Rydberg blockade on a 20-site patch of the kagome lattice, at detuning Δ = 0

20 atoms sit on a triangular grid of spacing 1 (dots are empty):
   .   .   1   .   .
 .   .   2   3   4
   .   5   .   6   .
 7   8   9  10  11
  12   .  13   .  14
15  16  17  18  19
   .   .   .  20   .
A radius of 1.3 blockades 31 pairs. No such pair may be doubly excited. In units of half the Rabi frequency, H = −Σ σˣᵢ − Δk on the allowed configurations, where k counts excited atoms and Δ = 0. Bound the lowest energy E₀.

Bounds, including those on Hψ/ψ, ⟨k⟩ and the cliques' levels, are rounded outwards (lower ones down, upper ones up). Widths come from the printed bounds.

Keeping the blockade only inside the cliques {1,2,3}, {4}, {5,8,9}, {6,10,11}, {7}, {12,15,16}, {13,17,18}, {14,19}, {20} enlarges the space, which can only lower the energy. Each clique is then a superatom whose drive grows as √size, with lowest level −√3 > −1.733, −√2 > −1.415 and −√1 = −1, so E₀ ≥ −5×1.733 − 1.415 − 3×1 = −13.08.

Off-diagonal elements are ≤ 0, so E₀ ≥ min Hψ/ψ for any ψ > 0 (Barta). The N(k) configurations with k excitations leave at most F(k) atoms free to be excited. Take ψ = 0.67ᵏ. Then Hψ/ψ (last column) is lowest for an excited set that leaves the most free:
k | N | such a set | its free atoms | F | −k/0.67 − 0.67F ≥
0 | 1 | {} | {1…20} | 20 | −13.4
1 | 20 | {1} | {4…20} | 17 | −12.89
2 | 159 | {1,4} | {5,7…20} | 15 | −13.04
3 | 645 | {1,4,5} | {7,10…20} | 12 | −12.52
4 | 1428 | {1,4,5,7} | {10,11,13…20} | 10 | −12.68
5 | 1722 | {1,4,5,7,15} | {10,11,13,14,17,18,19,20} | 8 | −12.83
6 | 1081 | {1,4,5,7,10,14} | {15,16,17,18,20} | 5 | −12.31
7 | 322 | {1,4,5,7,10,14,15} | {17,18,20} | 3 | −12.46
8 | 37 | {1,4,5,7,10,14,15,17} | {20} | 1 | −12.62
9 | 1 | {1,4,5,7,10,14,15,17,20} | {} | 0 | −13.44
So this ψ gives E₀ ≥ −13.44. From above, ψ = 0.6ᵏ weights the rows by N×0.36ᵏ ≈ 1, 7.20, 20.6, 30.1, 24.0, 10.4, 2.35, 0.252, 0.0104, 0.000102. The unrounded weights give ⟨k⟩ ≥ 3.155, so E₀ ≤ −(2/0.6)⟨k⟩ ≤ −10.51.

Now let ψ be any function of k. Barta gives E₀ ≥ −12.66 if every ratio r(k) = ψ(k+1)/ψ(k) has F(k)r(k) ≤ 12.66 − k/r(k−1). Rounding each down:
  r(0) = 12.66/20 → 0.633
  r(1) = (12.66 − 1/0.633)/17 → 0.6517
  r(2) = (12.66 − 2/0.6517)/15 → 0.6394
  r(3) = (12.66 − 3/0.6394)/12 → 0.664
  r(4) = (12.66 − 4/0.664)/10 → 0.6635
  r(5) = (12.66 − 5/0.6635)/8 → 0.6405
  r(6) = (12.66 − 6/0.6405)/5 → 0.6584
  r(7) = (12.66 − 7/0.6584)/3 → 0.676
  r(8) = (12.66 − 8/0.676)/1 → 0.8256
and finally 12.66 − 9/0.8256 ≈ 1.8 ≥ 0. This is a tridiagonal eigenproblem with squared off-diagonals (k+1)F(k) = 20, 34, 45, 48, 50, 48, 35, 24, 9. Rayleigh's upper bound replaces F(k) by its mean (k+1)N(k+1)/N(k), giving 20, 2²×159/20 ≈ 31.8, 3²×645/159 ≈ 36.5, 4²×1428/645 ≈ 35.4, 5²×1722/1428 ≈ 30.1, 6²×1081/1722 ≈ 22.6, 7²×322/1081 ≈ 14.6, 8²×37/322 ≈ 7.35, 9²×1/37 ≈ 2.19.

Barta's and Rayleigh's bounds, each optimized separately, with parameters counted after symmetry and widths relative to the 10.8089 that driving provably gains:
  ψ(k), from the two tridiagonal eigenvalues (9 parameters): [−12.6589, −10.5390], 20%
  a factor per excited atom (20 parameters, 0.1 s): [−12.1830, −10.7786], 13%
  × a function of k (28 parameters, 0.4 s): [−11.6169, −10.7841], 7.7%
  × a factor per free atom (43 parameters, 1 s): [−10.9452, −10.8077], 1.3%
  × pair factors at distance 2 in the blockade graph (73 parameters, 5 s): [−10.9095, −10.8080], 0.94%
  eigenvector (all 5416 configurations): [−10.8090, −10.8089]

Elsewhere ψ(k) gives [−4.35, −4.14] at Δ = −4, [−23.52, −19.92] at Δ = 2 and [−180.46, −180.10] at Δ = 20. For large Δ the ends approach −9Δ − 9/Δ and −9Δ − 2.19/Δ.